The order of the low levels of BLiH⁷⁺ (isosceles triangle with apex angle 90°, R = 0.8 bohr)

Two electrons move in the continuum around fixed nuclei: B and H are each a distance R from Li, at an angle of 90°, where R = 0.8. In atomic units Ĥ = h₁ + h₂ + 1/r₁₂, with h = −∇²/2 − 5/r_B − 3/r_Li − 1/r_H. Energies omit the nuclear repulsion, 3/0.8 + 15/0.8 + 5/1.1314 ≈ 26.919. The point group is Cs, with B at (0.37, 0, 0), Li at (−0.41, −0.19, 0) and H at (−0.60, 0.58, 0). Levels are numbered 1¹A′, 2¹A′, … in each sector. How much of their order can be proved?

Bounds are rounded outwards (lower ones down, upper ones up). Gaps come from the printed numbers.

The states of h below −2.05 are counted by the eigenvalues above 1 of its Birman–Schwinger kernel. Expanding that in 1950 Sturmians, with a bound on the rest, shows that eigenvalue number 30 is at most 0.965, so there are only 29: 19×a′ + 10×a″. Gaussian orbitals |i⟩ approximate those, and 5×a′ + 2×a″ more allow for correlation. Bounds on their residuals prove h ≥ Σ eᵢ|i⟩⟨i| − 2.05(1 − P), where P projects on all 36. These are the main ones used below, with their radius about the centre of charge, their mean inverse distance from each kind of centre (which shows where they sit) and their e:

orbital | √⟨r²⟩ | ⟨1/r_B⟩ | ⟨1/r_Li⟩ | ⟨1/r_H⟩ | e
1a′ | 0.477 | 4.86 | 1.38 | 0.92 | −17.310
2a′ | 0.633 | 1.64 | 3.22 | 1.28 | −11.186
3a′ | 0.870 | 1.35 | 1.27 | 1.39 | −7.406
1a″ | 0.876 | 1.43 | 1.21 | 0.90 | −7.076
4a′ | 1.2 | 1.36 | 0.88 | 0.72 | −6.027
5a′ | 1.1 | 1.24 | 1.30 | 0.98 | −5.092

Without repulsion a configuration has its bare energy, the sum of its e. A state with an electron outside P is only known to lie above −17.310 − 2.05 = −19.360, a ceiling on every bound from these orbitals. Bazley's projection restores part of the repulsion: by Cauchy–Schwarz, 1/r₁₂ is at least the operator that is (Q r₁₂ Q)⁻¹ on a set Q of configurations and 0 elsewhere, so that replacement lowers every level. Here Q holds all 1296 products, and the true Ĥ in the same space gives upper bounds (31 s). Each gap is relative to the level's distance below the one-electron ion at −17.288.

level | leading configuration (uncertified) | its bare energy | lower | upper | gap
1¹A′ | (1a′)² 98% | −17.310 − 17.310 = −34.620 | −32.025 | −31.727 | 2.1%
1³A′ | 1a′ 2a′ over 99% | −17.310 − 11.186 = −28.496 | −27.273 | −27.224 | 0.49%
2¹A′ | 1a′ 2a′ 97% | −17.310 − 11.186 = −28.496 | −26.933 | −26.782 | 1.6%
2³A′ | 1a′ 3a′ 98% | −17.310 − 7.406 = −24.716 | −23.561 | −23.512 | 0.79%
3¹A′ | 1a′ 3a′ 97% | −17.310 − 7.406 = −24.716 | −23.449 | −23.364 | 1.4%
1³A″ | 1a′ 1a″ 98% | −17.310 − 7.076 = −24.386 | −23.188 | −23.135 | 0.91%
1¹A″ | 1a′ 1a″ 97% | −17.310 − 7.076 = −24.386 | −23.059 | −22.963 | 1.7%
3³A′ | 1a′ 4a′ 98% | −17.310 − 6.027 = −23.337 | −22.310 | −22.263 | 0.94%
4¹A′ | 1a′ 4a′ 94% | −17.310 − 6.027 = −23.337 | −22.194 | −22.100 | 2.0%
4³A′ | 1a′ 5a′ 64% | −17.310 − 5.092 = −22.402 | −21.484 | −21.428 | 1.4%

The same calculation puts every other level at −21.396 or above, so exactly 5·1 + 5·3 = 20 states lie lower, counting each level's spin and spatial degeneracy. The proved order is 1¹A′ < 1³A′ < 2¹A′ < 2³A′ < 3¹A′ < 1³A″ < 1¹A″ < 3³A′ < 4¹A′ < 4³A′.

Separate Temple–Lehmann bounds with correlated Gaussians narrow 1¹A′ to [−31.7416891, −31.7416303], 1³A′ to [−27.227126, −27.226914], 2¹A′ to [−26.79299, −26.79210] and 1³A″ to [−23.14090, −23.13981].

Where one configuration makes up at least half of both a triplet and a singlet of the same symmetry, the best of these enclosures test Hund's rule. The means are those of the pure configuration in each spin:

configuration | levels | ⟨r₁₂⟩ | ⟨1/r₁₂⟩ | singlet − triplet | lower level
1a′ 2a′ | 1³A′, 2¹A′ | 0.896, 0.793 | 1.26, 1.71 | [0.433924, 0.435026] | triplet
1a′ 3a′ | 2³A′, 3¹A′ | 0.962, 0.899 | 1.23, 1.43 | [0.063, 0.197] | triplet
1a′ 1a″ | 1³A″, 1¹A″ | 0.930, 0.861 | 1.27, 1.50 | [0.08081, 0.17790] | triplet
1a′ 4a′ | 3³A′, 4¹A′ | 1.09, 1.06 | 1.09, 1.31 | [0.069, 0.210] | triplet